Raising a lower bound with dressed operators: 4 electrons in 5 orbitals of the triplet [C]=CS with its C1–C2 bond stretched to 2.65 Å

The triplet C₂H₂S (SMILES [C]=CS, with its heavy atoms numbered from the left), with its C1–C2 bond stretched from 1.29 to 2.65 Å. We keep 4 electrons in 5 localized ROHF/def2-SVP orbitals of the triplet, and freeze the other 26. Filled in the mean field: 1 = sp(C2). Half filled: 2 = p(C1), 3 = p′(C1). Empty: 4 = p(C2), 5 = p′′(C1).

Let a_p and b_p remove an up and a down electron from orbital p, and E_pq = a_p†a_q + b_p†b_q. Then H = Σ h_pq E_pq + ½ Σ (pq|rs) (E_pq E_rs − δ_qr E_ps) is defined by these rounded integrals, with h_pq = h_qp and (pq|rs) = (qp|rs) = (rs|pq). Any others are set to zero. That can drop small repulsion integrals, apart from their mean field, which we add to h. With that and the rounding, this H is only a model of the active space. Energies are in millihartree.
h11 = −1590, h22 = −1347, h33 = −1348, h44 = −1225, h55 = −1381, h12 = 3, h13 = 1, h14 = 20, h15 = 19, h24 = −1, h34 = 1, h45 = −7
(11|11) = 622, (11|22) = 234, (11|33) = 233, (11|44) = 509, (11|55) = 275, (22|22) = 572, (22|33) = 515, (22|44) = 188, (22|55) = 524, (33|33) = 574, (33|44) = 186, (33|55) = 525, (44|44) = 557, (44|55) = 216, (55|55) = 597
(12|12) = 2, (14|14) = 69, (15|15) = 28, (23|23) = 29, (24|24) = 3, (25|25) = 29, (35|35) = 30, (45|45) = 3
(11|12) = 3, (11|14) = −3, (11|15) = 75, (11|24) = 13, (11|34) = 3, (11|45) = −2, (22|12) = −3, (22|14) = −9, (22|15) = −49, (22|24) = −25, (22|34) = −6, (22|45) = −3, (33|12) = −3, (33|14) = −9, (33|15) = −49, (33|24) = −21, (33|34) = −7, (33|45) = −3, (44|14) = −3, (44|15) = 66, (44|24) = 15, (44|25) = 2, (44|34) = 4, (44|45) = −3, (55|12) = −2, (55|14) = −10, (55|15) = −53, (55|24) = −20, (55|34) = −6, (55|45) = −4
(12|14) = 5, (12|25) = −5, (13|14) = 2, (13|35) = −5, (14|15) = 2, (14|25) = −2, (14|45) = 13, (15|24) = 6, (15|34) = 2, (23|34) = −2, (25|45) = −2

E₀ is the lowest energy of this finite-basis H for 4 electrons with total spin 1. ⟨H⟩ is linear in the moments γ_pq = ⟨E_pq⟩ and Γ(pq|rs) = ⟨E_pq E_rs⟩ − δ_qr γ_ps, the spin-free one- and two-electron reduced density matrices (RDMs). As H is real, we can take the state to be real, with γ_pq = γ_qp and Γ(pq|rs) = Γ(rs|pq) = Γ(qp|sr). Minimizing ⟨H⟩ over all values of the moments that meet a chosen set of necessary conditions is a semidefinite program, and gives a lower bound (the variational 2-RDM method, or bootstrap).

Our operators are the excitations E_pq, the triplet excitations M_pq = √6 b_p†a_q, the singlet pairs S_pq = b_q a_p + b_p a_q, the triplet pairs T_pq = √6 a_q a_p, the hole pairs S† and T†, and c_p = √2 a_p and c†. The square roots only clear fractions. Averaging a state over all directions of its spin leaves γ and Γ unchanged, so we always do so, for trial states too. Then γ and Γ determine the averages of our operators' products. Normal ordering gives
⟨E_pq†E_rs⟩ = δ_pr γ_qs + Γ(qp|rs)

The N-representability conditions that we impose are:
- Sum rules, two for the number of electrons and one for the total spin: Σ γ_pp = 4, Σ_r Γ(pq|rr) = 3γ_pq and Σ Γ(pq|qp) = −4.
- Box bounds: 0 ≤ γ_pp ≤ 2, 0 ≤ Γ(pp|qq) ≤ 4, and any other γ is within ±1 and Γ within ±2.
- ⟨A†A⟩ ≥ 0 for each single operator A above.
- The square O†O has ⟨O†O⟩ ≥ 0 for every real combination O of the operators in a chosen basis, so that their moment matrix ⟨A†B⟩ is positive semidefinite. It has a block for each type of operator, and the constant 1 counts as type E. Complete blocks give the P (S, T), Q (S†, T†) and G (E, M) conditions.

This H is small enough to diagonalize, so we do that first. To make a trial state, we take the main kets of the exact lowest state, and optimize and round their amplitudes. This trial state, which we don't normalize, gives an upper bound. In its kets, pq creates the singlet pair a_p†b_q† + a_q†b_p†, pp creates a_p†b_p†, and a lone p creates a_p†.
ψ = 50|11 2 3⟩ − 7|44 2 3⟩ + 2|15 3 4⟩ − |11 3 4⟩ + |13 2 5⟩ − |55 2 3⟩
Its energy is U ≈ −3845.940, and its correlation energy, counted from its first ket, is 10.9. The orbitals hold 1.96, 1.00, 1.00, 0.04 and 0.00 electrons. By the gap we mean U minus the lower bound, and by a gain or loss a rise or fall of the lower bound. We also solve with complete blocks beforehand, and use that bound and E₀ to judge our progress and decide when to stop.

We start with these operators in the basis:
Complete blocks: S, S†, T, T†
The bound is then −4285.

The solver's cost grows with the size of the moment matrix, so here we add dressed operators: fixed combinations of up to 8 terms, each of which takes only one row. To find candidates, we take the matrix that each block would have if it were complete, as 1 − θ times its value at the minimizer plus θ times its value in ψ. We search it for small submatrices with a negative eigenvalue, and round the lowest eigenvectors of the most promising. There are three ways to use each: imposing only its own square, adding it to the basis as one operator, so that it can mix with the others in its block, and adding each of its terms separately. Each way includes the one before. At each step we try each candidate as one operator, and keep the one that gains most. Afterwards we compare the three ways for the winner and a random sample of the others. Choices are made before rounding, and ties or very near ties are broken arbitrarily. Gains, losses and computed bounds follow from the rounded gaps, so a very small gain or loss shows as zero. Moments, matrix entries, weights and other diagnostics are each rounded from unrounded values, so they can disagree in the last digits, or show as zero when small. Numbers are computed in floating point unless they are called proved. Proved bounds are rounded outwards, and the windows between them come from the printed numbers, as do percentages. By the minimizer we mean the optimal moments, taken near their analytic centre if they aren't unique.

The dual solution is a certificate: it writes ⟨H⟩ as the bound plus nonnegative terms, such as weighted squares. A term's slack is its value in ψ, so the slacks add up to the gap and show where the bound, or ψ, falls short. In a tight certificate, an operator's square can therefore have a large weight only if the operator nearly annihilates ψ. A certificate's split into squares isn't unique, so squares that we quote in different places can come from different splits. If a square averages to −v at the minimizer, forcing it up to zero should raise the bound by about kv²/2, where k is its stiffness. A new operator often gains more than that, since it allows other squares too. One extra solve gives the stiffness of every square: 1/k = gᵀ(∇²Φ)⁻¹g, where g is the gradient of that average with respect to the independent moments, and Φ = −μ Σ log det is the interior-point solver's barrier, summed over the blocks and scalar inequalities, at the central path's point with μ = gap/200.

Step 1. The gap is 439. We try 12 candidates, and show 5.
Terms with most slack, taking at most one from each block: the square of S11 + 0.6 S15 − 0.25 S44 − 0.11 S14 + … with weight 57 has 235; the square of S44† + 0.26 S24† − 0.15 S14† + 0.08 S22† + … with weight 43 has 169.
The off-diagonal moments that lower the minimizer's energy most, relative to ψ, are Γ(15|44) = −0.34 (0.00 in ψ; coefficient 132 in ⟨H⟩, counting every term with this moment), Γ(11|15) = −0.19 (−0.02 in ψ; coefficient 150 in ⟨H⟩) and Γ(15|22) = 0.16 (−0.02 in ψ; coefficient −98 in ⟨H⟩).
The minimizer has Γ(11|11) = 0.11 (1.95 in ψ), γ11 = 1.04 (1.96 in ψ), Γ(11|55) = 0.72 (0.00 in ψ), γ22 = 0.86, γ55 = 0.79, Γ(11|22) = 1.72, Γ(22|22) = 0.01, Γ(22|55) = 0.02 and Γ(55|55) = 0.04. For O = E11 − E22 − 0.4 E55,
⟨O†O⟩ = [γ11 + Γ(11|11)] + [γ22 + Γ(22|22)] + 0.16[γ55 + Γ(55|55)] − 2Γ(11|22) − 0.8Γ(11|55) + 0.8Γ(22|55) = 1.15 + 0.87 + 0.13 − 3.44 − 0.58 + 0.02 = −1.85, against 1.0 in ψ.
θ | O | ⟨O†O⟩ | in ψ | k | kv²/2 | gain from its square | as one operator | as separate terms
0 | E11 − E22 + E44 − 0.9 E55 − 0.5 E33 + 0.4 E15 | −6.8 | 0.25 | 31 | 717 | 240 | 240 | 419
0 | E11 − E22 − 0.5 E32 | −2.1 | 1.0 | 9.3 | 21 | 2 | 2 | 2
0 | E44 − 0.9 E55 − 0.5 E22 | −1.8 | 0.29 | 38 | 62 | 4 | 4 | 5
0 | E11 − E22 − 0.4 E55 | −1.9 | 1.0 | 24 | 43 | 2 | 2 | 3
0.7 | M12 + 0.9 M45 + 0.6 M15 + 0.5 M13 + 0.1 M42 | −2.9 | 0.14 | 1.4 | 6 | 2 | 2 | 3
We keep E11 − E22 + E44 − 0.9 E55 − 0.5 E33 + 0.4 E15. The sum E11 + E44 counts the electrons in sp(C2) and p(C2) together, and that number fluctuates much less than its parts: its variance is 0.0027 in ψ, against 0.078 for E44 alone.

Step 2. The gap is 199.1. We try 11 candidates, and show 6.
Off the diagonal, the energy is lowered most by Γ(15|44) = −0.99 (0.00 in ψ; coefficient 132 in ⟨H⟩), Γ(11|15) = −0.55 (−0.02 in ψ; coefficient 150 in ⟨H⟩) and Γ(14|41) = −0.56 (0.00 in ψ; coefficient 69 in ⟨H⟩).
The minimizer has Γ(44|55) = 0.89 (0.00 in ψ), Γ(33|44) = 0.96 (0.04 in ψ), γ33 = 1.00, γ44 = 0.99, γ55 = 0.46, Γ(33|33) = 0.00, Γ(33|55) = 0.03, Γ(44|44) = 0.00 and Γ(55|55) = 0.10. For O = E44 − 0.9 E55 − 0.7 E33,
⟨O†O⟩ = [γ44 + Γ(44|44)] + 0.81[γ55 + Γ(55|55)] + 0.49[γ33 + Γ(33|33)] − 1.8Γ(44|55) − 1.4Γ(33|44) + 1.26Γ(33|55) = 0.99 + 0.45 + 0.49 − 1.60 − 1.34 + 0.04 = −0.97, against 0.52 in ψ.
θ | O | ⟨O†O⟩ | in ψ | k | kv²/2 | gain from its square | as one operator | as separate terms
0 | E33 − E44 − 0.9 E15 − 0.6 E11 − 0.5 E51 + 0.5 E55 | −5.0 | 0.53 | 15 | 188 | 84.2 | 138.8 | 179.9
0.7 | E33 − 0.9 E15 − 0.9 E44 + 0.6 E55 − 0.5 E11 − 0.2 E51 | −4.2 | 0.09 | 27 | 238 | 89.9 | 145.6 | 179.9
0.7 | E33 − 0.8 E15 − 0.6 E44 − 0.5 E11 | −2.1 | <0.01 | 60 | 132 | 75.6 | 128.1 | 178.4
0 | E33 − 0.9 E15 − 0.8 E44 − 0.6 E11 − 0.5 E51 | −3.7 | 0.50 | 20 | 137 | 74.6 | 135.5 | 178.9
0 | E33 − 0.7 E44 + 0.6 E55 − 0.5 E11 | −1.1 | 0.01 | 76 | 46 | 40.9 | 60.8 | 135.5
0 | E44 − 0.9 E55 − 0.7 E33 | −1.0 | 0.52 | 74 | 37 | 32.5 | 93.7 | 117.3
We keep E33 − 0.9 E15 − 0.9 E44 + 0.6 E55 − 0.5 E11 − 0.2 E51. The sum E11 + E44 counts the electrons in sp(C2) and p(C2) together, and that number fluctuates much less than its parts: its variance is 0.0027 in ψ, against 0.080 for E11 alone.

Step 3. The gap is 53.5. We try 9 candidates, and show 6.
Slack in each block or other part of the certificate, leaving out any that rounds to zero: E 11, S 3, S† 3, T 35, T† 2.
Off the diagonal, the energy is lowered most by Γ(15|44) = −0.21 (0.00 in ψ; coefficient 132 in ⟨H⟩), Γ(14|41) = −0.37 (0.00 in ψ; coefficient 69 in ⟨H⟩) and Γ(11|15) = −0.18 (−0.02 in ψ; coefficient 150 in ⟨H⟩).
The minimizer has Γ(22|33) = 0.03 (1.00 in ψ) and Γ(11|23) = 1.00 (0.00 in ψ; coefficient 0 in ⟨H⟩). For A = E11, B = E22, C = E33 and D = E23,
⟨A†A⟩ = γ11 + Γ(11|11) = 3.06
⟨A†B⟩ = Γ(11|22) = 1.64, ⟨B†B⟩ = γ22 + Γ(22|22) = 0.83
⟨A†C⟩ = Γ(11|33) = 1.26, ⟨B†C⟩ = Γ(22|33) = 0.03, ⟨C†C⟩ = γ33 + Γ(33|33) = 0.63
⟨A†D⟩ = Γ(11|23) = 1.00, ⟨B†D⟩ = γ23 + Γ(22|23) = 0.22, ⟨C†D⟩ = Γ(23|33) = 0.00, ⟨D†D⟩ = γ33 + Γ(23|32) = 0.60
So O = A − B − C − 0.6D has ⟨O†O⟩ = −1.9, against 0.08 in ψ.
θ | O | ⟨O†O⟩ | in ψ | k | kv²/2 | gain from its square | as one operator | as separate terms
0 | E11 − E22 − E33 − 0.6 E23 | −1.9 | 0.08 | 5.6 | 10 | 4.0 | 4.0 | 33.2
0.7 | E22 − 0.9 E11 + 0.8 E33 + 0.6 E23 − 0.5 E15 + 0.5 E32 − 0.4 E24 | −2.8 | 0.07 | 2.9 | 11 | 3.4 | 4.0 | 42.6
0.7 | E11 − E22 − E33 − 0.7 E23 | −2.0 | 0.08 | 4.6 | 9.2 | 3.5 | 3.5 | 33.2
0 | E22 + 0.9 E33 − 0.8 E11 | −1.1 | 0.16 | 23 | 14 | 7.1 | 11.0 | 31.1
0 | E11 − E22 − 0.8 E33 − 0.6 E23 − 0.5 E32 | −2.3 | 0.10 | 2.2 | 5.8 | 2.3 | 2.4 | 33.4
0 | M12 + M13 | −1.6 | 0.12 | 1.0 | 1.3 | 0.5 | 0.5 | 0.6
We keep E22 + 0.9 E33 − 0.8 E11. To see why E22 and E11 go together, note that E22|11 2 3⟩ = 0.5 E11|11 2 3⟩. So this ket of ψ is annihilated by E22 − 0.5 E11. Its square averages to 0.021 in ψ, against 1.0 for E22 alone.

Step 4. The gap is 42.5. We try 11 candidates, and show 6.
The minimizer has Γ(11|15) = −0.46 (−0.02 in ψ; coefficient 150 in ⟨H⟩) and γ15 = −0.38 (−0.02 in ψ; coefficient 38 in ⟨H⟩). For A = E22, B = E11, C = E15 and D = E43,
⟨A†A⟩ = γ22 + Γ(22|22) = 0.96
⟨A†B⟩ = Γ(11|22) = 1.92, ⟨B†B⟩ = γ11 + Γ(11|11) = 3.04
⟨A†C⟩ = Γ(15|22) = −0.05, ⟨B†C⟩ = γ15 + Γ(11|15) = −0.84, ⟨C†C⟩ = γ55 + Γ(15|51) = 0.46
⟨A†D⟩ = Γ(22|34) = 0.29, ⟨B†D⟩ = Γ(11|34) = 0.13, ⟨C†D⟩ = Γ(15|34) = −0.25, ⟨D†D⟩ = γ33 + Γ(34|43) = 0.10
So O = A − 0.7B − 0.7C − 0.6D has ⟨O†O⟩ = −1.2, against 0.52 in ψ.
θ | O | ⟨O†O⟩ | in ψ | k | kv²/2 | gain from its square | as one operator | as separate terms
0 | E15 − 0.8 E22 + 0.6 E11 + 0.6 E24 + 0.6 E42 + 0.5 E51 + 0.4 E44 | −2.6 | 0.87 | 4.7 | 16 | 12.0 | 20.8 | 33.5
0 | E22 − 0.9 E15 − 0.8 E11 − 0.6 E42 | −1.5 | 0.66 | 14 | 16 | 10.5 | 18.0 | 30.2
0.7 | E15 − 0.9 E22 + 0.6 E24 + 0.6 E44 − 0.6 E55 + 0.5 E11 + 0.2 E42 | −2.2 | 0.04 | 7.2 | 17 | 14.7 | 28.4 | 33.5
0.7 | E22 − 0.7 E15 − 0.6 E11 − 0.5 E24 | −1.0 | 0.07 | 12 | 6.0 | 6.6 | 19.0 | 31.3
0 | E22 − 0.7 E11 − 0.7 E15 − 0.6 E43 | −1.2 | 0.52 | 16 | 12 | 6.9 | 10.6 | 24.6
0 | E15 − E22 + 0.8 E11 + 0.6 E24 + 0.6 E42 | −2.1 | 0.67 | 6.2 | 14 | 11.6 | 21.6 | 33.3
We keep E15 − 0.9 E22 + 0.6 E24 + 0.6 E44 − 0.6 E55 + 0.5 E11 + 0.2 E42. Since E24 takes an electron from the nearly empty p(C2), it nearly annihilates ψ, and its square averages to only 0.023 there.

Step 5. The gap is 14.14. We try 8 candidates, and show 4.
Slack by part: single operators 0.2, E 3.1, S 1.4, S† 2.2, T 5.1, T† 2.1.
Terms with most slack: the square of T45 + 0.59 T25 − 0.58 T12 + 0.58 T14 + … with weight 4.5 has 4.0; the square of E11 + 0.98 E44 − 0.93 E22 − 0.89 E33 + … with weight 66 has 3.1.
The minimizer has Γ(11|23) = 0.69 (0.00 in ψ; coefficient 0 in ⟨H⟩), γ22 = 0.79 (1.00 in ψ), γ11 = 1.75, Γ(11|11) = 1.57, Γ(11|22) = 1.48, Γ(22|22) = 0.00, Γ(22|23) = 0.00 and Γ(23|32) = −0.67. For O = E32 + 0.7 E22 − 0.5 E11,
⟨O†O⟩ = [γ22 + Γ(23|32)] + 0.49[γ22 + Γ(22|22)] + 0.25[γ11 + Γ(11|11)] + 1.4Γ(22|23) − Γ(11|23) − 0.7Γ(11|22) = 0.12 + 0.39 + 0.83 + 0.00 − 0.69 − 1.04 = −0.39, against 0.10 in ψ.
θ | O | ⟨O†O⟩ | in ψ | k | kv²/2 | gain from its square | as one operator | as separate terms
0 | E12 + E13 − 0.5 E14 | −1.1 | 0.05 | 4.3 | 2.6 | 1.43 | 1.81 | 2.43
0 | E15 − 0.8 E12 + 0.6 E42 + 0.5 E43 | −0.85 | 0.52 | 5.6 | 2.0 | 1.05 | 1.15 | 4.75
0 | E32 + 0.7 E22 − 0.5 E11 | −0.39 | 0.10 | 17 | 1.3 | 0.81 | 1.01 | 4.96
0 | M13 − M15 + 0.3 M44 − 0.2 M42 − 0.2 M55 | −0.81 | 0.18 | 1.2 | 0.39 | 0.37 | 0.37 | 0.39
We keep E12 + E13 − 0.5 E14. Since E14 takes an electron from the nearly empty p(C2), it nearly annihilates ψ, and its square averages to only 0.040 there.

Step 6. The gap is 12.33. We try 10 candidates, and show 5.
The minimizer has Γ(14|25) = 0.42 (0.04 in ψ; coefficient −4 in ⟨H⟩). For A = E14, B = E25, C = E52 and D = E41,
⟨A†A⟩ = γ44 + Γ(14|41) = 0.14
⟨A†B⟩ = Γ(14|52) = 0.08, ⟨B†B⟩ = γ55 + Γ(25|52) = 0.18
⟨A†C⟩ = Γ(14|25) = 0.42, ⟨B†C⟩ = Γ(25|25) = 0.00, ⟨C†C⟩ = γ22 + Γ(25|52) = 0.78
⟨A†D⟩ = Γ(14|14) = −0.29, ⟨B†D⟩ = Γ(14|25) = 0.42, ⟨C†D⟩ = Γ(14|52) = 0.08, ⟨D†D⟩ = γ11 + Γ(14|41) = 1.70
So O = A − 0.6B − 0.5C + 0.3D has ⟨O†O⟩ = −0.31, against 0.26 in ψ.
θ | O | ⟨O†O⟩ | in ψ | k | kv²/2 | gain from its square | as one operator | as separate terms
0 | E55 − 0.9 E44 | −0.18 | 0.065 | 32 | 0.52 | 0.67 | 2.59 | 2.68
0 | E14 − 0.5 E25 − 0.5 E44 + 0.5 E55 − 0.4 E52 + 0.3 E41 − 0.2 E53 | −0.60 | 0.24 | 9.4 | 1.7 | 1.35 | 1.51 | 3.82
0 | E14 − 0.6 E25 − 0.5 E52 + 0.3 E41 | −0.31 | 0.26 | 8.9 | 0.43 | 0.27 | 0.55 | 1.05
0 | E54 + 0.6 E14 | −0.10 | 0.055 | 84 | 0.42 | 0.53 | 0.82 | 0.87
0 | E15 + 0.6 E42 − 0.5 E12 + 0.4 E43 | −0.38 | 0.43 | 11 | 0.79 | 0.59 | 0.81 | 3.03
We keep E55 − 0.9 E44.

Step 7. The gap is 9.74. We try 10 candidates, and show 5.
Slack by part: single operators 0.1, E 2.3, S 1.7, S† 2.4, T 2.0, T† 1.2.
The minimizer has Γ(14|32) = −0.13 (0.00 in ψ; coefficient 0 in ⟨H⟩) and Γ(14|23) = −0.09 (0.00 in ψ; coefficient 0 in ⟨H⟩). For A = E14, B = E23, C = E32 and D = E41,
⟨A†A⟩ = γ44 + Γ(14|41) = 0.07
⟨A†B⟩ = Γ(14|32) = −0.13, ⟨B†B⟩ = γ33 + Γ(23|32) = 0.07
⟨A†C⟩ = Γ(14|23) = −0.09, ⟨B†C⟩ = Γ(23|23) = 0.00, ⟨C†C⟩ = γ22 + Γ(23|32) = 0.04
⟨A†D⟩ = Γ(14|14) = −0.32, ⟨B†D⟩ = Γ(14|23) = −0.09, ⟨C†D⟩ = Γ(14|32) = −0.13, ⟨D†D⟩ = γ11 + Γ(14|41) = 1.87
So O = A + 0.7B + 0.6C + 0.2D has ⟨O†O⟩ = −0.28, against 0.011 in ψ.
θ | O | ⟨O†O⟩ | in ψ | k | kv²/2 | gain from its square | as one operator | as separate terms
0 | E14 + 0.7 E23 + 0.6 E32 + 0.2 E41 | −0.28 | 0.011 | 1.7 | 0.07 | 0.03 | 0.11 | 0.37
0.7 | E14 + 0.6 E23 + 0.6 E32 − 0.4 E25 + 0.2 E41 − 0.1 E52 | −0.35 | 0.011 | 2.2 | 0.13 | 0.07 | 0.10 | 0.62
0 | M14 − 0.3 M13 + 0.3 M25 + 0.3 M35 − 0.2 M41 − 0.1 M52 − 0.1 M53 | −0.17 | 0.066 | 28 | 0.40 | 0.37 | 0.37 | 0.45
0.7 | M14 − 0.3 M13 + 0.3 M25 + 0.3 M35 − 0.17 M41 − 0.1 M52 − 0.04 M53 | −0.13 | 0.027 | 35 | 0.30 | 0.30 | 0.30 | 0.45
0.7 | M14 + 0.4 M25 + 0.4 M35 − 0.17 M41 − 0.1 M52 − 0.05 M53 | −0.11 | 0.025 | 22 | 0.13 | 0.15 | 0.15 | 0.30
We keep M14 − 0.3 M13 + 0.3 M25 + 0.3 M35 − 0.2 M41 − 0.1 M52 − 0.1 M53. Note that M14|44 2 3⟩ = −M41|11 2 3⟩. These kets have amplitudes −7 and 50 in ψ, so they cancel in M14 − 0.14 M41. Its square averages to 0.0048 in ψ, against 0.12 for M14 alone.

Step 8. The gap is 9.37. We try 12 candidates, and show 6.
Terms with most slack: the square of E44 + 0.91 E11 − 0.88 E22 − 0.87 E33 + … with weight 67 has 1.7; the square of T45 + 0.82 T14 − 0.32 T12 + 0.27 T25 + … with weight 5.5 has 1.5; the square of S14† − 0.42 S11† + 0.1 S12† − 0.09 S45† + … with weight 55 has 1.3.
The minimizer has Γ(14|32) = −0.121 (0.00 in ψ; coefficient 0 in ⟨H⟩), γ11 = 1.90, γ33 = 0.96, γ44 = 0.10, Γ(14|14) = −0.31, Γ(14|23) = −0.07, Γ(14|41) = −0.03 and Γ(23|32) = −0.88. For O = E14 + 0.8 E23 + 0.2 E41,
⟨O†O⟩ = [γ44 + Γ(14|41)] + 0.64[γ33 + Γ(23|32)] + 0.04[γ11 + Γ(14|41)] + 1.6Γ(14|32) + 0.4Γ(14|14) + 0.32Γ(14|23) = 0.070 + 0.051 + 0.075 − 0.194 − 0.124 − 0.022 = −0.144, against 0.011 in ψ.
θ | O | ⟨O†O⟩ | in ψ | k | kv²/2 | gain from its square | as one operator | as separate terms
0.7 | E14 + 0.7 E23 + 0.6 E32 + 0.2 E41 | −0.22 | 0.011 | 1.5 | 0.04 | 0.02 | 0.08 | 0.30
0.7 | E14 + 0.6 E23 + 0.5 E32 − 0.4 E25 + 0.2 E41 − 0.1 E52 | −0.30 | 0.011 | 2.3 | 0.10 | 0.05 | 0.09 | 0.68
0 | E12 − 0.3 E52 | −0.055 | 0.10 | 59 | 0.09 | 0.06 | 0.22 | 0.44
0 | E14 + 0.8 E23 + 0.2 E41 | −0.14 | 0.011 | 2.9 | 0.03 | 0.01 | 0.07 | 0.25
0 | M13 + M15 + 0.8 M12 − 0.5 M11 − 0.3 M14 + 0.1 M22 + 0.1 M33 | −0.27 | 0.18 | 1.3 | 0.05 | 0.03 | 0.06 | 0.13
0.7 | M11 + 0.7 M55 − 0.3 M44 + 0.1 M25 + 0.1 M35 − 0.1 M54 | −0.034 | 0.0067 | 18 | 0.01 | 0.01 | 0.01 | 0.07
We keep E12 − 0.3 E52.

Step 9. The gap is 9.15. We try 11 candidates, and show 5.
The minimizer has Γ(11|33) = 1.984 (1.957 in ψ), Γ(11|11) = 1.88 (1.95 in ψ), γ11 = 1.90 (1.96 in ψ), γ33 = 0.992 and Γ(33|33) = 0.000. For O = E33 − 0.5 E11,
⟨O†O⟩ = [γ33 + Γ(33|33)] + 0.25[γ11 + Γ(11|11)] − Γ(11|33) = 0.992 + 0.945 − 1.984 = −0.047, against 0.020 in ψ.
θ | O | ⟨O†O⟩ | in ψ | k | kv²/2 | gain from its square | as one operator | as separate terms
0 | E14 + 0.6 E32 + 0.4 E23 + 0.2 E41 − 0.2 E52 − 0.2 E53 | −0.37 | 0.074 | 2.8 | 0.19 | 0.10 | 0.12 | 1.47
0.7 | E32 + 0.9 E14 + 0.2 E41 | −0.21 | 0.012 | 2.3 | 0.05 | 0.02 | 0.07 | 0.50
0 | E13 + 0.4 E14 − 0.4 E53 | −0.13 | 0.16 | 42 | 0.35 | 0.26 | 0.35 | 0.89
0 | E33 − 0.5 E11 | −0.047 | 0.020 | 120 | 0.13 | 0.08 | 0.45 | 0.89
0.7 | M11 + 0.7 M55 − 0.3 M44 | −0.029 | 0.0053 | 18 | 0.01 | 0.02 | 0.03 | 0.03
We keep E33 − 0.5 E11. Note that E33|11 2 3⟩ = 0.5 E11|11 2 3⟩. So this ket of ψ is annihilated by E33 − 0.5 E11. Its square averages to 0.020 in ψ, against 1.0 for E33 alone.

Step 10. The gap is 8.70. We try 12 candidates, and show 6.
The minimizer has Γ(14|32) = −0.14 (0.00 in ψ; coefficient 0 in ⟨H⟩), Γ(14|23) = −0.12 (0.00 in ψ; coefficient 0 in ⟨H⟩), γ22 = 0.93, γ33 = 0.97, γ44 = 0.09, Γ(14|41) = −0.03, Γ(23|23) = 0.00 and Γ(23|32) = −0.90. For O = E14 + 0.8 E32 + 0.7 E23,
⟨O†O⟩ = [γ44 + Γ(14|41)] + 0.64[γ22 + Γ(23|32)] + 0.49[γ33 + Γ(23|32)] + 1.6Γ(14|23) + 1.4Γ(14|32) + 1.12Γ(23|23) = 0.06 + 0.02 + 0.03 − 0.19 − 0.20 + 0.00 = −0.28, against 0.042 in ψ.
θ | O | ⟨O†O⟩ | in ψ | k | kv²/2 | gain from its square | as one operator | as separate terms
0 | E13 − 0.3 E53 | −0.067 | 0.088 | 160 | 0.36 | 0.30 | 0.36 | 0.52
0 | E14 + 0.8 E32 + 0.7 E23 | −0.28 | 0.042 | 1.8 | 0.07 | 0.04 | 0.11 | 0.26
0.7 | E14 + E32 + 0.2 E41 | −0.24 | 0.009 | 1.8 | 0.05 | 0.03 | 0.12 | 0.34
0 | E13 − 0.3 E53 − 0.1 E42 | −0.081 | 0.10 | 92 | 0.30 | 0.20 | 0.29 | 0.61
0.7 | M11 + 0.6 M55 − 0.2 M15 − 0.2 M44 | −0.071 | 0.0051 | 23 | 0.06 | 0.09 | 0.10 | 0.13
0.7 | M11 + 0.6 M55 | −0.047 | 0.0047 | 28 | 0.03 | 0.04 | 0.04 | 0.05
We keep E13 − 0.3 E53.

Step 11. The gap is 8.34. We try 9 candidates, and show 5.
θ | O | ⟨O†O⟩ | in ψ | k | kv²/2 | gain from its square | as one operator | as separate terms
0 | E14 + 0.5 E23 + 0.4 E32 − 0.3 E25 + 0.2 E41 − 0.2 E52 − 0.2 E53 | −0.27 | 0.073 | 3.6 | 0.13 | 0.11 | 0.24 | 1.15
0.7 | E14 + 0.7 E23 − 0.4 E25 + 0.4 E32 + 0.2 E41 − 0.1 E52 | −0.27 | 0.012 | 2.6 | 0.09 | 0.07 | 0.25 | 1.15
0.7 | E14 + 0.8 E23 + 0.1 E41 | −0.13 | 0.007 | 3.4 | 0.03 | 0.02 | 0.26 | 0.79
0 | E45 − 0.8 E54 + 0.4 E35 | −0.056 | 0.020 | 69 | 0.11 | 0.25 | 0.63 | 0.85
0 | M11 + 0.6 M55 − 0.3 M44 − 0.2 M15 | −0.085 | 0.0056 | 24 | 0.09 | 0.13 | 0.13 | 0.16
We keep E45 − 0.8 E54 + 0.4 E35.

Step 12. The gap is 7.71. We try 9 candidates, and show 5.
θ | O | ⟨O†O⟩ | in ψ | k | kv²/2 | gain from its square | as one operator | as separate terms
0 | E14 + 0.9 E32 + 0.2 E41 | −0.17 | 0.009 | 2.3 | 0.03 | 0.02 | 0.21 | 0.60
0.7 | E14 + 0.6 E23 + 0.6 E32 + 0.2 E41 − 0.1 E52 | −0.27 | 0.013 | 1.8 | 0.07 | 0.04 | 0.15 | 0.87
0 | E12 − 0.1 E52 | −0.017 | 0.026 | 470 | 0.07 | 0.10 | 0.32 | 0.32
0 | M11 + 0.6 M55 | −0.063 | 0.0047 | 24 | 0.05 | 0.06 | 0.07 | 0.08
0.7 | M11 + 0.6 M55 − 0.2 M15 − 0.1 M24 | −0.075 | 0.0054 | 21 | 0.06 | 0.08 | 0.08 | 0.11
We keep E12 − 0.1 E52.

Step 13. The gap is 7.39. We try 10 candidates, and show 5.
θ | O | ⟨O†O⟩ | in ψ | k | kv²/2 | gain from its square | as one operator | as separate terms
0 | E13 − 0.2 E53 | −0.0070 | 0.046 | 1200 | 0.03 | 0.03 | 0.26 | 0.26
0 | E14 + 0.6 E23 + 0.5 E32 + 0.2 E41 − 0.1 E52 − 0.1 E53 | −0.28 | 0.023 | 2.0 | 0.08 | 0.05 | 0.15 | 0.55
0 | E14 + 0.9 E23 + 0.2 E41 | −0.19 | 0.012 | 1.9 | 0.03 | 0.02 | 0.20 | 0.49
0.7 | M11 + 0.5 M55 − 0.2 M15 − 0.1 M24 + 0.1 M25 − 0.1 M44 − 0.01 M51 − 0.01 M52 | −0.022 | 0.0069 | 29 | 0.01 | 0.01 | 0.01 | 0.03
0.7 | M11 + 0.5 M55 − 0.3 M15 − 0.1 M24 + 0.1 M25 | −0.017 | 0.0061 | 27 | <0.01 | 0.00 | 0.00 | 0.01
We keep E13 − 0.2 E53.

With 13 dressed operators, the bound is −3853.07 and the gap is 7.13. We stop here to keep the program small. The operators' squares alone would leave a gap of 77.3, and their separate terms (24 operators) would leave 6.13.
For comparison, a greedy search with up to 13 plain operators, which also adds many operators at once and prunes them, picks these, with the gap after each: the constant, E11, E15 and E44 → 23.01; E24 → 12.22; E42 → 10.01; E34 → 9.44; E55 → 8.90; E51 → 8.28; E43 → 7.94; M11 and M55 → 7.31; E12 → 7.08.

Completing every block, which gives all of P, Q and G, would leave a gap of 4.52. Adding the T1 and T2 conditions as well, ⟨O†O + OO†⟩ ≥ 0 for every cubic O, would leave 0.936.

The sum-of-squares certificate for the conditions that we chose, rounded to rational numbers and verified in exact arithmetic, proves E₀ ≥ −3853.07. These are some of its main squares:
weight | operator | slack
60 | E11 + 0.98 E44 − 0.98 E22 − 0.97 E33 + … | 1.4
55 | S44 + 0.17 S11 + 0.14 S15 + 0.09 S34 + … | 0.2
38 | S11† + 0.16 S44† + 0.16 S15† + 0.07 S55† + … | 0.7
31 | S55 + 0.23 S33 + 0.23 S22 − 0.23 S15 + … | 0.2
7.0 | E12 − 0.73 E45 + 0.61 E14 + 0.58 E54 + … | 0.8
5.9 | T14 + 0.39 T25 − 0.37 T15 − 0.28 T24 + … | 0.4

With the trial state, we have proved −3853.07 ≤ E₀ ≤ −3845.94, a window of 7.13, or 65% of ψ's correlation energy. Our earlier diagonalization gave E₀ ≈ −3846.38, so the lower bound is off by 6.69 and the upper by 0.44.